Diffusion coefficient of an exclusion process with longer or concerted jumps

Each site of an infinite chain is empty (0) or holds a particle (1). Strings of adjacent sites change at these rates:
0100 ⇌ 0010: 2 both ways
0101 ⇌ 0011: 2 both ways
1100 ⇌ 1010: 2 both ways
1101 ⇌ 1011: 4 both ways
1100 ⇌ 0011: 2 both ways
1110 ⇌ 0111: 1/2 both ways
In equilibrium the sites are independent, and 0, 1 have probabilities 3/4, 1/4. Particles are conserved, so there is no gap: if nothing else is conserved, hydrodynamics predicts that a wave of small wave number k relaxes at the rate Dk². Bound the Green–Kubo coefficient D.

Bounds are rounded outwards (lower ones down, upper ones up). Percentages come from the printed bounds, and the one after “at least” is rounded down.

The density is 1/4, and the particle number's variance per site is χ = 3/16. By the Varadhan–Spohn formula, Dχ is the infimum of ΣPc(d + δG)². The sum is over the forward moves, of probability P, rate c and particle displacement d, and δG is the change in any weighted count G of local patterns. G = 0 gives Dχ ≤ (27/256)(2) + (9/256)(2) + (9/256)(2) + (3/256)(4) + (9/256)(2)(16) + (3/256)(1/2)(9) = 807/512, so D ≤ 269/32.

Upper bounds. Let N count a pattern, with * for any site. Scaling one count optimally removes b²/A, where b = ΣPc·d·δG and A = ΣPc·δG². For G = N(1*11) − N(11*1), the flux Pc, in units of 1/2097152, splits by (d, δG) as (1, −1): 120960, (1, 0): 571200, (1, 1): 110592, (1, 2): 32832, (3, −2): 243, (3, −1): 2484, (3, 0): 6834, (3, 1): 2484, (3, 2): 243, (4, −2): 5184, (4, −1): 44928, (4, 0): 97344. The distinct gains from a pattern of up to 4 sites that contains no 0, alone or less its mirror image:
G | b | A | D ≤
N(1*11) | −81/2048 | 0.1095 | 8.331
N(1*11) − N(11*1) | −81/1024 | 1701/8192 | 8.246

Lower bounds. Take other reversible rates a, of either sign, on the same moves, such that forward minus backward rates in a window equal h(window less its last site) − h(window less its first). Then ΣPa·δG = 0 for every G, and Cauchy–Schwarz gives Dχ ≥ (ΣPad)²/Σ(Pa²/c).
With each rule padded to 4 sites, take a = 3 for 0100→0010, 2 for 0101→0011, 2 for 1100→1010, 11 for 1101→1011, 10 for 1100→0011, 2 for 1110→0111. Then h = 3[*1*] + 9[*11] + [1*1] + 9[11*] − 8[111], where brackets test a pattern. So Dχ ≥ (33/16)²/(2889/1024), and D ≥ 8.041.
With each rule padded to 6 sites, take a = 6 for 001000→000100, 7 for 001001→000101, 7 for 101000→100100, 8 for 101001→100101, 5 for 001010→000110, 2 for 001011→000111, 6 for 101010→100110, 3 for 101011→100111, 5 for 011000→010100, 6 for 011001→010101, 2 for 111000→110100, 3 for 111001→110101, 22 for 011010→010110, 18 for 011011→010111, 18 for 111010→110110, 14 for 111011→110111, 22 for 011000→000110, 22 for 011001→000111, 22 for 111000→100110, 22 for 111001→100111, 4 for 011100→001110, 5 for 011101→001111, 5 for 111100→101110, 6 for 111101→101111. Then h = 6[**1**] + [**1*1] + 21[**11*] − 4[**111] − [*1**1] + 2[*1*1*] + 4[*1*11] + 21[*11**] − 22[*111*] + [*1111] − [1**1*] + [1*1**] − [1*111] + 4[11*1*] + [11*11] − 4[111**] − [111*1] + [1111*]. So Dχ ≥ (1149/256)²/(54093/4096), and D ≥ 8.135.

Optimizing over all patterns, or all such rates, within a window:
sites | independent choices of a | D ≥ | D ≤ | seconds
2 | – | – | 8.407 | <0.01
3 | – | – | 8.407 | <0.01
4 | 4 | 8.044 | 8.246 | 0.01
5 | – | – | 8.241 | 0.03
6 | 8 | 8.136 | 8.2363 | 0.2
7 | – | – | 8.2347 | 0.5
8 | 24 | 8.212 | 8.2342 | 2
10 | 86 | 8.2273 | – | 2

So 8.2273 ≤ D ≤ 8.2342, a width of 0.084% of the upper bound. The uncorrelated estimate G = 0 is too high by at least 2.0%. With the same rates at other densities (a on 8 sites, G on 7):
density | bound from G = 0 | D ≥ | D ≤
1/28 | 3.111 | 3.104 | 3.105
1/10 | 4.945 | 4.902 | 4.906
1/2 | 11.63 | 11.25 | 11.32
3/4 | 11.66 | 11.43 | 11.48